Glauber dynamics of a lattice gas on the kagome lattice

Every site of the kagome lattice (each site has 4 neighbours) has a particle (●) or none (○). A configuration's weight has a factor 1/2 per bond with both ends occupied and 3 per particle. At rate 1 each site is redrawn given the rest. Bound the generator's least nonzero decay rate Δ, for all large periodic systems whose sides are multiples of 6 cells.

All bounds and ranges are rounded outwards (lower limits down, upper ones up). The percentage width comes from the printed bounds.

Dobrushin's bound. A one-site difference between two coupled copies heals at rate 1. It spreads to a neighbour no faster than its influence, the total variation by which it changes that neighbour's law. So Δ ≥ 1 − Σ influence. Throughout, outside neighbours are treated as independent, even if shared or adjacent, which only adds cases. A site's law, as one neighbour (the partner) changes, with one row for each value of its odds:
other neighbours | odds ●:○ without the partner | P(●) if the partner is ●, ○ | influence
●●● | 3:8 | 3/19, 3/11 | 24/209
●●○ | 3:4 | 3/11, 3/7 | 12/77
●○○ | 3:2 | 3/7, 3/5 | 6/35
○○○ | 3:1 | 3/5, 3/4 | 3/20
Here 1 − (4·6/35) gives Δ ≥ 11/35.

Pairs. Minus the generator is a sum H of projectors hₓ = 1 − (conditional average over site x), which commute unless adjacent, so H² ≥ H + Σ{h,h′} over bonds. Also {h,h′} ≥ −c(h + h′), with c the two sites' maximal correlation given the rest. The largest distinct values:
their odds without each other | joint weights | c²
3:2, 3:2 | [[9,12], [12,8]] | 72²/(21·20·21·20) = 36/1225
So the largest c equals the largest influence, and this gains nothing on Dobrushin.

Clusters. A semidefinite program shares the products in H² among the bonds and the connected sets of k sites, so that each set's Σb{h,h′} + Σah is ≥ 0 for every boundary. Then Δ ≥ 1 − Σa, summed over the sets that contain a site.
k | shapes | boundary cases | Δ ≥ (each a constant) | Δ ≥ (each a depends on the neighbours) | unknowns in the latter | seconds
2 | 1 | 10 | 0.314 | 0.357 | 8 | 0.01
3 | 2 | 50 | 0.665 | 0.675 | 37 | 0.06
4 | 2 | 136 | 0.668 | 0.676 | 68 | 0.8
5 | 4 | 517 | 0.671 | 0.679 | 154 | 22
Without the positive products of non-neighbours, k = 5 gives 0.678.

Upper bound. Δ ≤ ⟨H²⟩/⟨H⟩ for any test function. Take Σεₓuₓ, with u = 1, 0 on ●, ○ and ε having phases in multiples of π/3 whose differences have mean cosine −1/2 (averaging over the pattern's symmetric images gives every such bond that mean). With dₓ = hₓuₓ, the ratio is 1 + 2Σ_bonds Re(ε*ε′)⟨dd′⟩/Σ_sites |ε|²⟨d²⟩. Each average lies between its extremes over all boundary conditions of a surrounding patch:
patch | ⟨d²⟩ | ⟨dd′⟩ | Δ ≤
7 sites (0.01 s) | 0.216 to 0.23 | 0.0332 to 0.0369 | 0.712
10 sites (0.02 s) | 0.22 to 0.229 | 0.0341 to 0.0366 | 0.703
14 sites (0.02 s) | 0.223 to 0.228 | 0.0347 to 0.0363 | 0.696
20 sites (0.4 s) | 0.224 to 0.227 | 0.0352 to 0.0361 | 0.690
Per cell, the last is 1 + (−6·0.0352)/(3·0.227). So 0.679 ≤ Δ ≤ 0.690, a width of 1.6% of the upper bound.